Gap of a valence-bond solid of spins 5/2 and 2

An infinite chain repeats the sites A, B, C, of spins 5/2, 2, 5/2. H = Σhᵢ has P(7/2) + (1/2)P(9/2) on AB, P(7/2) + (1/2)P(9/2) on BC and P(3) + (1/2)P(4) + (1/3)P(5) on CA, where P(J) projects two neighbours on total spin J. Bound the bulk gap Δ.

All bounds are rounded outwards (lower ones down, upper ones up). The percentage width comes from the printed bounds, as does the percentage after “at least”, which is rounded down.

The ground state Ω has n = 2, 2, 3 spin-½ singlets on AB, BC, CA, which caps J at 5/2, 5/2, 2, and is unique by the AKLT argument. With x = Sᵢ·Sᵢ₊₁:
AB, BC: J = 1/2, 3/2, 5/2, 7/2, 9/2 has x = −7, −11/2, −3, 1/2, 5, so h = −(x + 7)(2x + 11)(x + 3)(118x − 635)/181440
CA: J = 0, 1, 2, 3, 4, 5 has x = −35/4, −31/4, −23/4, −11/4, 5/4, 25/4

Upper bounds. The single mode ΣuᵢSᵢᶻΩ is orthogonal to Ω. Sᵢᶻ raises a bond's total spin J by at most 1, so the bond costs K|uᵢ − uᵢ₊₁|², with K the product of the top J's probability, the mean squared matrix element and the first penalty. Correlations are ⟨SᵢᶻSⱼᶻ⟩ = (Sᵢ+1)(Sⱼ+1)/3 times −n/(n+2) for each bond between.
bond | J: probability | squared element | K | −n/(n+2)
AB | 1/2: 3/10, 3/2: 21/50, 5/2: 7/25 | 5/2 → 7/2: 6/7 | 6/25 | −1/2
BC | 1/2: 3/10, 3/2: 21/50, 5/2: 7/25 | 5/2 → 7/2: 6/7 | 6/25 | −1/2
CA | 0: 2/9, 1: 7/15, 2: 14/45 | 2 → 3: 27/20 | 21/50 | −3/5
For uᵢ = (−1)ⁱ a cell has energy 18/5 and squared norm 563/17, so Δ ≤ 306/2815. Multiplying uᵢ by 2, 3, 2 on A, B, C changes these to 468/25 and 2960/17, so Δ ≤ 0.108. Optimizing a plane wave that alters Ω's matrix-product tensors on 1, 2, 3 sites (23, 117, 602 parameters, 2 s) gives Δ ≤ 0.108, 0.0772, 0.0713 at a phase per cell of π. On 2 sites, waves with Sᶻ = 0, 1, 2 give 0.0772, 0.0772, 0.187.

On three sites the penalized spins of the two bonds overlap by 6j symbols. The lowest sectors of h₁ + h₂ with several states in which both bonds can be penalized:
sites | total spin | bond spins | overlaps | least nonzero level
ABC | 2 | 7/2,9/2 × 7/2,9/2 | [[17/45,2√5/63], [2√5/63,1/126]] | (8820E² − 9863E + 2700)(8820E² − 16597E + 6102) = 0, E = 0.4785
ABC | 3 | 7/2,9/2 × 7/2,9/2 | [[38/63,4√11/63], [4√11/63,5/126]] | (1764E² − 1547E + 297)(1764E² − 3745E + 1431) = 0, E = 0.2839
ABC | 4 | 7/2,9/2 × 7/2,9/2 | [[2/3,4√5/21], [4√5/21,5/42]] | (588E² − 455E + 33)(588E² − 1309E + 495) = 0, E = 0.08101
ABC | 5 | 7/2,9/2 × 7/2,9/2 | [[23/63,2√455/63], [2√455/63,5/18]] | (252E − 251)(252E² − 505E + 162) = 0, E = 0.4011
BCA | 2 | 7/2,9/2 × 3,4 | [[22√7/105,8√5/105], [√35/42,1/42]] | 0.3543
BCA | 3 | 7/2,9/2 × 3,4,5 | [[29√210/630,13√2/42,√33/63], [√2310/126,√22/42,√3/126]] | 0.08866
BCA | 4 | 7/2,9/2 × 3,4,5 | [[√154/42,3√10/14,√35/21], [√770/42,3√2/14,√7/42]] | 0.3191
BCA | 5 | 7/2,9/2 × 3,4,5 | [[−8√21/63,2√35/21,√1365/63], [√195/18,√13/6,√3/9]] | 9072E³ − 30240E² + 29399E − 7564 = 0, E = 0.4066
CAB has the same least levels as BCA.
Over all sectors, listed or not, the nonzero levels are at least 0.081 on ABC; 0.0886 on BCA and CAB. As H² ≥ Σ(hᵢ + hᵢ₊₁)² − Σhᵢ², and h² is at most its largest weight times h, H² ≥ γH holds with γ, set by AB, equal to 0.0886 + 0.081 − 1, which is not positive.

Lower bounds. Let εₘ be the least nonzero level of m consecutive terms with open ends. Terms more than 1 apart commute, so their products are ≥ 0, and ‖h‖ ≤ 1. Squaring the block and adding its translates, as Knabe did, then gives Δ ≥ (mεₘ − 1)/(m − 1), which no length below makes positive. More flexibly, a semidefinite program makes Σᵢⱼhᵢhⱼ/(m − |i − j|) − γΣhᵢ/m + Y⊗1 − 1⊗Y ≥ 0 on the block, where Y acts on the excited states of m − 1 terms, within each total spin. Over all translates Y cancels and only distant products are missing, so H² ≥ γH and Δ ≥ γ.
m | largest matrix | εₘ ≥ | its total spin and sites | unknowns in Y | γ | seconds
2 | 5 | 0.0810 | 4, ABC | 7 | fails (≈ −0.67) | 0.07
3 | 22 | 0.0800 | 3/2, ABCA | 139 | fails (≈ −0.061) | 0.5
4 | 105 | 0.0797 | 7/2, ABCAB | 2958 | 0.0508 | 11
5 | 470 | 0.0816 | 2, ABCABC | – | not run | 2

What mattered at m = 4. Each version of that inequality is limited by a worst block state (uncertified), whose products at distance 0, 1, … add up to about the best γ, in units of its energy. With Y = 0 it has 16, 34, 34, 16% of its energy on successive terms (averaged over degenerate states), whereas Y forces equal shares, on average over where the block starts.
version | % of its energy in the leading parts of h | products by distance | γ
Y = 0 | CA(3): 28, AB(7/2): 27, BC(7/2): 27, CA(4): 8, the rest: 10 | 0.906, −1.182, 0.143, 0.005 | none
no products beyond distance 1 | AB(7/2): 26, BC(7/2): 26, CA(3): 25, CA(4): 9, the rest: 14 | 0.884, −1.123 | none
full | CA(3): 28, AB(7/2): 27, BC(7/2): 27, CA(4): 7, the rest: 11 | 0.9098, −1.0141, 0.1467, 0.0084 | 0.0508

So 0.0508 ≤ Δ ≤ 0.0713, a width of 29% of the upper bound. The bound from the best explicit u above is too high by at least 51%.